Charge transfer with four strictly correlated electrons on 9 sites of a kagome lattice

A finite lattice model has four electrons, at most two per site. Along two unit vectors at 60°, the sites are A (1,0), B (3,0), C (0,1), D (1,1), E (2,1), F (1,2), G (1,3), H (2,3), J (1,4):

   A   B
  C D E
     F
      G H
       J

The softened Coulomb pair energy 180/(r + 2) is rounded to w = 60, 48, 45, 39, 36, 33, 32, 30 at squared distances r² = 1, 3, 4, 7, 9, 12, 13, 16. A pair on one site has w = 90. For 0 ≤ x ≤ 1 the mean occupations are ρ = A x, B 0.3, C 0.2, D 0.7, E 1 − x, F 1.2 − x, G 0.5, H x, J 0.1. A plan is a mixture of configurations (lists of occupied sites) with these means, and V(x) is the least mean repulsion of any plan.

The pair energies are
   A  B  C  D  E  F  G  H  J
A 90 45 60 60 48 45 36 32 30
B    90 39 48 60 45 39 39 33
C       90 60 45 48 39 33 32
D          90 60 60 45 39 36
E             90 60 48 45 39
F                90 60 48 45
G                   90 60 60
H                      90 60
J                         90

Lower bounds. For a potential u on the sites, let c be the least of repulsion minus summed u over the 414 configurations. Averaging over a plan gives V(x) ≥ c + Σ u_i ρ_i(x), a line of slope u_A + u_H − u_E − u_F. Each u below is optimal at the stated x, and a configuration that attains c is in brackets.
1. At x = 0, u = (21, 33, 24, 60, 72, 87, 33, 12, 0) has c = 348 − 267 = 81 (AEFF) and Σuρ = 249.6 − 126x, so V ≥ 330.6 − 126x.
2. At x = 1, u = (23, 6, 18, 33, 21, 24, 15, 11, 0) has c = 248 − 58 = 190 (ABCH) and Σuρ = 85.8 − 11x, so V ≥ 275.8 − 11x.
3. Lines 1 and 2 cross at x ≈ 0.48, where u = (10, 4, 11, 41, 35, 42, 30, 11, 0) has c = 284 − 104 = 180 (ADFH) and Σuρ = 132.5 − 56x, so V ≥ 312.5 − 56x.
4. Lines 1 and 3 cross at x ≈ 0.26, where u = (33, 31, 33, 67, 65, 67, 31, 12, 0) has c = 333 − 232 = 101 (ADEF) and Σuρ = 223.7 − 87x, so V ≥ 324.7 − 87x.
5. Lines 2 and 3 cross at x ≈ 0.82, where u = (22, 11, 20, 41, 35, 35, 23, 11, 0) has c = 254 − 79 = 175 (ABFH) and Σuρ = 124.5 − 37x, so V ≥ 299.5 − 37x.
6. Lines 1 and 4 cross at x ≈ 0.15, where u = (30, 30, 33, 66, 66, 84, 33, 12, 0) has c = 348 − 264 = 84 (AEFF) and Σuρ = 245.1 − 108x, so V ≥ 329.1 − 108x.
7. Lines 3 and 4 cross at x ≈ 0.39, where u = (32, 26, 33, 66, 60, 67, 31, 12, 0) has c = 284 − 177 = 107 (ADFH) and Σuρ = 216.5 − 83x, so V ≥ 323.5 − 83x.
8. Lines 3 and 5 cross at x ≈ 0.68, where u = (15, 9, 15, 42, 36, 42, 30, 11, 0) has c = 270 − 96 = 174 (ABFG) and Σuρ = 136.5 − 52x, so V ≥ 310.5 − 52x.
9. Lines 2 and 5 cross at x ≈ 0.91, where u = (23, 6, 18, 36, 24, 27, 15, 11, 0) has c = 263 − 76 = 187 (ABDH) and Σuρ = 94.5 − 17x, so V ≥ 281.5 − 17x.
10. Lines 1 and 6 cross at x ≈ 0.08, where u = (21, 33, 21, 57, 69, 84, 33, 12, 0) has c = 348 − 258 = 90 (AEFF) and Σuρ = 240.3 − 120x, so V ≥ 330.3 − 120x.
11. Lines 4 and 6 cross at x ≈ 0.21, where u = (33, 33, 33, 69, 69, 69, 33, 12, 0) has c = 333 − 240 = 93 (ADEF) and Σuρ = 233.1 − 93x, so V ≥ 326.1 − 93x.
12. Lines 3 and 7 cross at x ≈ 0.41, where u = (10, 4, 11, 43, 37, 44, 30, 11, 0) has c = 284 − 108 = 176 (ADFH) and Σuρ = 138.3 − 60x, so V ≥ 314.3 − 60x.
13. Lines 5 and 8 cross at x ≈ 0.73, where u = (17, 11, 15, 41, 35, 35, 23, 11, 0) has c = 254 − 74 = 180 (ABFH) and Σuρ = 123.5 − 42x, so V ≥ 303.5 − 42x.

Upper bounds. At both ends, and wherever the highest line changes, a plan attains it:
x = 0: 0.5 DEFG + 0.1 BCEF + 0.1 BDEF + 0.1 BEFF + 0.1 CEFF + 0.1 DEFJ costs 0.5·333 + 0.1·297 + 0.1·333 + 0.1·360 + 0.1·351 + 0.1·300 = 330.6.
Lines 1 and 10, x = 0.3/6 = 0.05: 0.5 DEFG + 0.2 BCEF + 0.1 DEFJ + 0.05 AEFF + 0.05 BDFF + 0.05 BEFF + 0.05 DEFH costs 0.5·333 + 0.2·297 + 0.1·300 + 0.05·348 + 0.05·348 + 0.05·360 + 0.05·312 = 324.3.
Lines 10 and 6, x = 1.2/12 = 0.1: 0.4 DEFG + 0.2 BCEF + 0.1 AEFF + 0.1 BDFG + 0.1 DEFH + 0.1 DEFJ costs 0.4·333 + 0.2·297 + 0.1·348 + 0.1·297 + 0.1·312 + 0.1·300 = 318.3.
Lines 6 and 11, x = 3/15 = 0.2: 0.2 AEFG + 0.2 BDFG + 0.2 DEFH + 0.1 BCEF + 0.1 CDEF + 0.1 DEFG + 0.1 DEFJ costs 0.2·297 + 0.2·297 + 0.2·312 + 0.1·297 + 0.1·333 + 0.1·333 + 0.1·300 = 307.5.
Lines 11 and 4, x = 1.4/6 = 7/30: 7/30 AEFG + 7/30 BDFG + 7/30 DEFH + 0.1 CDEF + 0.1 DEFJ + 1/15 BCEF + 1/30 CDEG costs (7/30)·297 + (7/30)·297 + (7/30)·312 + 0.1·333 + 0.1·300 + (1/15)·297 + (1/30)·297 = 304.4.
Lines 4 and 7, x = 1.2/4 = 0.3: 0.3 BDFG + 0.2 AEFH + 0.1 AEFG + 0.1 CDEF + 0.1 CDEG + 0.1 DEFH + 0.1 DEFJ costs 0.3·297 + 0.2·278 + 0.1·297 + 0.1·333 + 0.1·297 + 0.1·312 + 0.1·300 = 298.6.
Lines 7 and 12, x = 9.2/23 = 0.4: 0.3 AEFH + 0.3 BDFG + 0.2 CDEG + 0.1 ADFH + 0.1 DEFJ costs 0.3·278 + 0.3·297 + 0.2·297 + 0.1·284 + 0.1·300 = 290.3.
Lines 12 and 3, x = 1.8/4 = 0.45: 0.25 AEFH + 0.2 BDFG + 0.2 CDEG + 0.15 ADFH + 0.1 BDFJ + 0.05 AEFG + 0.05 DEGH costs 0.25·278 + 0.2·297 + 0.2·297 + 0.15·284 + 0.1·267 + 0.05·297 + 0.05·297 = 287.3.
Lines 3 and 8, x = 2/4 = 0.5: 0.3 AEFH + 0.2 BDFG + 0.2 CDEG + 0.1 ADFH + 0.1 ADGH + 0.1 BDFJ costs 0.3·278 + 0.2·297 + 0.2·297 + 0.1·284 + 0.1·272 + 0.1·267 = 284.5.
Lines 8 and 13, x = 7/10 = 0.7: 0.3 ADGH + 0.3 AEFH + 0.2 BCDG + 0.1 ADFH + 0.1 BDFJ costs 0.3·272 + 0.3·278 + 0.2·270 + 0.1·284 + 0.1·267 = 274.1.
Lines 13 and 5, x = 4/5 = 0.8: 0.4 ADGH + 0.1 ABFH + 0.1 ADEH + 0.1 ADFH + 0.1 AEFJ + 0.1 BCDG + 0.1 BCFH costs 0.4·272 + 0.1·254 + 0.1·284 + 0.1·284 + 0.1·267 + 0.1·270 + 0.1·252 = 269.9.
Lines 5 and 9, x = 18/20 = 0.9: 0.5 ADGH + 0.1 ABFH + 0.1 ABFJ + 0.1 ACEH + 0.1 ADFH + 0.1 BCDH costs 0.5·272 + 0.1·254 + 0.1·243 + 0.1·263 + 0.1·284 + 0.1·258 = 266.2.
Lines 9 and 2, x = 5.7/6 = 0.95: 0.5 ADGH + 0.1 ABDH + 0.1 ABFH + 0.1 ACFH + 0.05 ABFJ + 0.05 ACEH + 0.05 ADHJ + 0.05 BCDH costs 0.5·272 + 0.1·263 + 0.1·254 + 0.1·266 + 0.05·243 + 0.05·263 + 0.05·257 + 0.05·258 = 265.35.
x = 1: 0.5 ADGH + 0.1 ABCH + 0.1 ABDH + 0.1 ABFH + 0.1 ACFH + 0.1 ADHJ costs 0.5·272 + 0.1·248 + 0.1·263 + 0.1·254 + 0.1·266 + 0.1·257 = 264.8.
Mixing neighbouring plans attains it in between, so V is exact throughout. Its greatest sag below its end-to-end chord is 13.98, and relative to that the largest gap was 109% with 2 lines, 30% with 3, 18% with 4, 8.7% with 5, 5.3% with 6 or 7 and 2.4% with 8 to 12.

At a kink two potentials are optimal, so their difference stops a combination of counts n from fluctuating:
x | slope | in every optimal plan
0.05 | −126 → −120 | n(CDEF) = 3
0.1 | −120 → −108 | 4n(C) + 3n(AD) − n(BE) = 2, and also n(ACD) = 1
0.2 | −108 → −93 | n(ABDE) − 5n(F) = −3
7/30 | −93 → −87 | n(ACHJ) − n(E) = 0
0.3 | −87 → −83 | 5n(BE) + n(AD) = 6
0.4 | −83 → −60 | 23n(J) + 22n(GH) + n(ABC) = 23, and also n(GHJ) = 1
0.45 | −60 → −56 | n(DEF) = 2
0.5 | −56 → −52 | 5n(AB) + 4n(C) + n(DE) = 6, and also n(ABC) = 1
0.7 | −52 → −42 | 2n(AB) − n(DE) − 7n(FG) = −6, and also n(AB) = 1
0.8 | −42 → −37 | n(AC) = 1
0.9 | −37 → −17 | 9n(A) + 8n(HJ) + 6n(C) + 3n(BD) − 3n(E) = 20, and also n(HJ) = 1
0.95 | −17 → −11 | n(DEF) = 1
For any bias b between −83 and −60, V(x) − bx is least at x = 0.4.